The ⁴R terms of g⁹ with Coulomb repulsion on a sphere: a test of Hund's first rule by pair counting

Nine electrons occupy the 18 states of one l = 4 shell, without spin–orbit coupling. With n_λ the number of pairs of orbital angular momentum λ,
H = 100 n₀ + 17 n₁ + 20 n₂ − 7 n₃ − n₄ − 17 n₅ − 6 n₆ − 18 n₇ + 20 n₈,
scaled and rounded from Coulomb repulsion on a sphere's surface, less its monopole part. Bound E, the lowest of the eleven ⁴R terms, and compare it with the term that Hund's rules pick.

Bounds are rounded outwards (lower ones down, upper ones up), and the certificate's collected terms down. Gaps and percentages come from the printed numbers.

Hund's term ¹⁰S occurs once and contains the determinant with m = 4, …, −4 up. That has n₁ = 3, n₃ = 7, n₅ = 11 and n₇ = 15, so E(¹⁰S) = −455.

Minimizing ⟨H⟩ over mean n_λ ≥ 0, under conditions that every state obeys, bounds E from below. Of the 36 pairs, spin 3/2 makes Y = n₁ + n₃ + n₅ + n₇ = S(S + 1)/2 + 3·9·7/8 = 51/2 triplets. L = 13 fixes X = 2 n₁ + 6 n₂ + 12 n₃ + 20 n₄ + 30 n₅ + 42 n₆ + 56 n₇ + 72 n₈ at 182 + 9·7·20 = 1442. So E ≥ −505.6, at n₅ = 427/26, n₆ = 21/2 and n₇ = 118/13. The squares of the charge and spin multipoles of rank k ≤ 8 can't be negative: G_k = 9 + 2 Σ R_k n_λ ≥ 0 and G′_k = 27 + 2 (Σ_(λ odd) − 3 Σ_(λ even)) R_k n_λ ≥ 0, with the 6j symbol R_k = 9(−1)^λ{4 4 λ; 4 4 k}. With v particles unpaired (the seniority), the quasi-spin Casimir gives n₀ = (9 − v)(11 − v)/36. The levels divide into 1 with v = 5, 6 with v = 7 and 4 with v = 9, so n₀ ≤ 2/3.

Each step imposes the violated condition that raises the bound most. Bounds come from the unrounded minima.
1. G₂ = 9 + (1540 n₀ + 1309 n₁ + 883 n₂ + 334 n₃ − 230 n₄ − 665 n₅ − 791 n₆ − 392 n₇ + 784 n₈)/770 is −20.6 there. Imposing G₂ ≥ 0 gives E ≥ −379.7, at n₃ ≈ 5.87, n₄ ≈ 9.30, n₇ ≈ 19.63 and n₈ ≈ 1.20. In its place, G′₅ (which was −13) would give −493.9, G₆ (which was −1.4) would give −499.4 and G′₆ (which was −1.0) would give −500.8.
2. G₄ = 9 + (2002 n₀ + 1001 n₁ − 299 n₂ − 949 n₃ − 467 n₄ + 581 n₅ + 721 n₆ − 784 n₇ + 196 n₈)/1001 is −16.0 there. Imposing G₄ ≥ 0 gives E ≥ −321.5, at n₁ ≈ 2.84, n₃ = 379/55, n₆ ≈ 9.52, n₇ ≈ 15.77 and n₈ ≈ 0.980. In its place, G′₃ (which was −18) would give −365.4 and G′₇ (which was −1.2) would give −376.8.
3. G₃ = 9 − (770 n₀ + 539 n₁ + 167 n₂ − 191 n₃ − 365 n₄ − 245 n₅ + 119 n₆ + 392 n₇ − 196 n₈)/385 is −10.1 there. Imposing G₃ ≥ 0 gives E ≥ −317.6, at n₁ ≈ 0.993, n₃ ≈ 8.46, n₅ ≈ 3.31, n₆ ≈ 7.68, n₇ ≈ 12.74 and n₈ ≈ 2.82. In its place, G′₄ (which was −10) would give −321.0.
4. G′₄ = 27 − (6006 n₀ − 1001 n₁ − 897 n₂ + 949 n₃ − 1401 n₄ − 581 n₅ + 2163 n₆ + 784 n₇ + 588 n₈)/1001 is −6.3 there. Imposing G′₄ ≥ 0 gives E ≥ −316.7, at n₁ ≈ 1.37, n₃ ≈ 6.94, n₄ ≈ 1.38, n₅ ≈ 3.79, n₆ ≈ 6.41, n₇ ≈ 13.40 and n₈ ≈ 2.71.
Now all 16 hold. For a certificate, subtract the conditions with rounded multipliers, collect terms, and give all 36 pairs the lowest coefficient:
H ≥ H − 13.13 G₂ − 4.116 G₄ − 0.3373 G₃ − 0.1374 G′₄ + 12.94 (Y − 51/2) − 0.02702 (X − 1442)
≥ −452.967 + 67.007 n₀ + 3.783 n₁ + 6.033 n₂ + 3.785 n₃ + 3.789 n₄ + 3.785 n₅ + 3.789 n₆ + 3.786 n₇ + 3.788 n₈
≥ −452.967 + 36·3.783 ≥ −316.8. The unrounded certificate, which isn't printed, proves the stronger −316.7.

The best ⁴R vector in 30 determinants, with n_λ ≈ 0.0005, 1.78, 0.58, 4.38, 2.05, 7.67, 3.62, 11.67, 4.25, gives E ≤ −267.9. Its excess of 48.9 over −316.8 comes from the certificate's terms (multiplier times value in the unrounded state), led by 13.13·2.03 for G₂ (54.5%), 4.116·4.25 for G₄ (35.8%), 0.1374·13.0 for G′₄ (3.7%), 0.3373·4.41 for G₃ (3.0%) and 2.25·0.580 for n₂ (2.7%). The linear program (4 ms) leaves a gap of 26% of 187.1, that vector's distance to ¹⁰S. For O cubic in the fermion operators, O†O + OO† ≥ 0 has no three-body part. These T1 and T2 conditions (0.1 s) raise the bound to −288.8 (gap 11%).
So 166.2 ≤ E − E(¹⁰S) ≤ 187.1, with the lower bound from the run with T1 and T2, whose own certificate isn't printed. The ⁴R terms obey Hund's first rule, as is proved from step 1 on.

Lower and upper bounds on the lowest term of each of these types, measured from ¹⁰S:
term | how many | linear program | + T1, T2 | at most
⁴M | 32 | 135.8 | 163.1 | 183.2
⁴N | 26 | 136.4 | 163.8 | 184.1
⁴O | 20 | 137.0 | 164.5 | 188.7
⁴Q | 16 | 137.6 | 165.3 | 179.4
⁴R | 11 | 138.3 | 166.2 | 187.1
⁴T | 7 | 139.1 | 167.2 | 185.3
⁴U | 5 | 139.9 | 168.3 | 189.8
⁴V | 3 | 140.7 | 169.4 | 177.8
⁴W | 1 | 155.7 | 185.2 | 201.9